Handy–Bessis bounds for the potential 0.5/r + r² (two dimensions, ℓ = 2)

A particle in two dimensions has H = ½p² + V(r), with V = 0.5/r + r² and ħ = m = 1. Its angular momentum is ℓ = 2. Bound the lowest level of this sector, E₀.

Bounds, including derived ones, are rounded outwards (lower ones down, upper ones up). Widths come from the printed numbers.

The reduced radial function u obeys −0.5u″ + Uu = Eu, with U = 1.875r⁻² + 0.5r⁻¹ + r², and vanishes at the origin like r^(5/2). The lowest state has no node, so μₜ = ∫rᵗ Gu dr, with G = r^(5/2), are the moments of a positive measure. For a test function Gh, (H − E)Gh = GR with
  R = −0.5h″ − 2.5r⁻¹h′ + (r² + 0.5r⁻¹ − E)h.
At E = E₀, ∫GRu dr = 0. Taking h = rᵗ gives
  μₜ₊₂ − Eμₜ + 0.5μₜ₋₁ − 0.5t(t + 4)μₜ₋₂ = 0
With μ₀ = 1, in terms of E, μ₁ and μ₋₁,
  μ₂ = E − 0.5μ₋₁
  μ₃ = −0.5 + Eμ₁ + 2.5μ₋₁
  μ₄ = 6 + E² − 0.5μ₁ − 0.5Eμ₋₁
  μ₅ = −E + 10.5μ₁ + E²μ₁ + 0.25μ₋₁ + 2.5Eμ₋₁

Their Hankel matrix must be positive, also when weighted by r⁻¹. For instance,
  μ₂ − μ₁² = E − 0.5μ₋₁ − μ₁² ≥ 0
  μ₁μ₃ − μ₂² = −E² − 0.5μ₁ + Eμ₋₁ + Eμ₁² + 2.5μ₁μ₋₁ − 0.25μ₋₁² ≥ 0
Where that fails, some h has R > 0, which the integral above forbids at E₀. At E = 3.9,
  h = r² − 5r + 6.67
  h′ = 2r − 5
  h″ = 2
  R = r⁴ − 5r³ + 2.77r² + 20r − 34.513 + 15.835r⁻¹
R is positive for r > 0, with minimum 0.042 at r ≈ 1.08. As h > 0 too, the local energy E + R/h exceeds E, and E₀ > 3.9 (Barta).
At E = 4.7,
  h = r⁶ − 16r⁵ + 102r⁴ − 322r³ + 493.3r² − 257.6r − 75.56
  h′ = 6r⁵ − 80r⁴ + 408r³ − 966r² + 986.6r − 257.6
  h″ = 30r⁴ − 320r³ + 1224r² − 1932r + 986.6
  R = r⁸ − 16r⁷ + 97.3r⁶ − 246.3r⁵ − 24.1r⁴ + 1666.8r³ − 4187.07r² + 4838.37r − 2733.468 + 606.22r⁻¹
R is positive for r > 0, with minimum 0.080 at r ≈ 1.76. Here h changes sign at r ≈ 2.86. Kept only where h < 0, so that hR < 0, the test function is a trial state of energy below E, so E₀ < 4.7.
The table has the best bounds found as more moments are used, each with an exactly checked h. Diagonalization guides the search for E. The interval's width is relative to the first excitation energy in this sector, E₁ − E₀ ≈ 2.80.

moments up to | matrix size | E₀ | width | seconds
r² | 2 | ≥ 1.1 | — | 0.02
r⁴ | 3 | ≥ 3.9 | — | 0.03
r⁶ | 4 | [4.35, 6.3] | 0.70 | 0.03
r⁸ | 5 | [4.47, 4.682] | 0.076 | 0.04
r¹⁰ | 6 | [4.611, 4.681] | 0.025 | 0.05
r¹² | 7 | [4.6274, 4.641] | 0.0049 | 0.07
r¹⁴ | 8 | [4.6307, 4.63280] | 7.5×10⁻⁴ | 0.07
r¹⁶ | 9 | [4.63228, 4.63280] | 1.9×10⁻⁴ | 0.08
r²⁰ | 11 | [4.632407, 4.6324181] | 4.0×10⁻⁶ | 0.1
r²⁴ | 13 | [4.63241552, 4.63241592] | 1.4×10⁻⁷ | 0.2

With moments up to r⁸: without the matrix weighted by r⁻¹, only E₀ ≥ 1.9 is found. Any positive factor may multiply both the measure and the test function, which changes the recursion. With moments up to r⁸, and factors scaled to the diagonalized state's size:

factor | E₀ | width
exp(−r) | [4.612, 4.75] | 0.049
exp(−2r) | [4.57, 4.646] | 0.027
exp(−5r) | [4.57, 4.70] | 0.046
exp(−0.3r²) | [4.626, 4.650] | 0.0086
exp(−0.7r²) | [4.632396, 4.632428] | 1.1×10⁻⁵
exp(−2r²) | ≤ 5.06 | —

With the factor exp(−0.7r²),
  R = −0.5h″ + (1.4r − 2.5r⁻¹)h′ + (0.02r² + 4.2 + 0.5r⁻¹ − E)h
  0.02μₜ₊₂ + [1.4(t + 3) − E]μₜ + 0.5μₜ₋₁ − 0.5t(t + 4)μₜ₋₂ = 0
At E = 4.6,
  h = r² + 400r + 4000
  h′ = 2r + 400
  h″ = 2
  R = 0.02r⁴ + 8r³ + 82.4r² + 400.5r − 1406 + 1000r⁻¹
R is positive for r > 0, with minimum 39 at r ≈ 1.25. Also h > 0, so E₀ > 4.6.
At E = 4.644,
  h = r² − 6r − 29.6
  h′ = 2r − 6
  h″ = 2
  R = 0.02r⁴ − 0.12r³ + 1.764r² − 5.236r + 4.1424 + 0.2r⁻¹
R is positive for r > 0, with minimum 0.034 at r ≈ 1.69. Here h changes sign at r ≈ 9.21, so E₀ < 4.644.

moments up to | E₀ with this factor | width | seconds
r² | ≥ 4.52 | — | 0.02
r⁴ | [4.609, 4.641] | 0.011 | 0.03
r⁶ | [4.63202, 4.63270] | 2.4×10⁻⁴ | 0.04
r⁸ | [4.632396, 4.632428] | 1.1×10⁻⁵ | 0.04
r¹⁰ | [4.6324147, 4.6324164] | 6.1×10⁻⁷ | 0.05
r¹² | [4.63241567, 4.63241577] | 3.6×10⁻⁸ | 0.06

Perturbation theory about the Coulomb potential −5/r, whose lowest state is r^(5/2) exp(−2r), multiplies that state by 1 + h₁ + h₂ + …, with
  h₁ = (528r − 105r² − 40r³)/240
  h₂ = (1038591r² − 388200r³ − 83460r⁴ + 39360r⁵ + 6400r⁶)/460800
Its partial sums, of the terms as rounded, compare with the best bounds on E₀ as follows.

order | energy term | sum | (sum − nearer bound)/(E₁ − E₀)
0 and 1 | 5.025 | 5.025 | 0.14
2 | ≈ −1.423 | 3.602 | −0.37
3 | ≈ 8.562 | 12.164 | 2.7
4 | ≈ −91.456 | −79.292 | −30

Let E* be the lowest level for ℓ = 3. With test functions r^(7/2) exp(−0.7r²) h,
  R = −0.5h″ + (1.4r − 3.5r⁻¹)h′ + (0.02r² + 5.6 + 0.5r⁻¹ − E)h
  0.02μₜ₊₂ + [1.4(t + 4) − E]μₜ + 0.5μₜ₋₁ − 0.5t(t + 6)μₜ₋₂ = 0
  μ₂ = −280 + 50E − 25μ₋₁
  μ₃ = −25 − 350μ₁ + 50Eμ₁ + 175μ₋₁
  μ₄ = 118000 − 35000E + 2500E² − 25μ₁ + 10500μ₋₁ − 1250Eμ₋₁
At E = 5.96,
  h = r² + 400r + 7000
  h′ = 2r + 400
  h″ = 2
  R = 0.02r⁴ + 8r³ + 142.44r² + 416.5r − 2328 + 2100r⁻¹
R is positive for r > 0, with minimum 44 at r ≈ 1.52. Also h > 0, so E* > 5.96.
At E = 5.992,
  h = r² − 5.5r − 37
  h′ = 2r − 5.5
  h″ = 2
  R = 0.02r⁴ − 0.11r³ + 1.668r² − 5.044r + 3.754 + 0.75r⁻¹
R is positive for r > 0, with minimum 0.062 at r ≈ 1.76. Here h changes sign at r ≈ 9.43, so E* < 5.992.
Moments up to r¹² put E* in [5.98347557, 5.98347561], and E* − E₀ in [1.35105980, 1.35105994].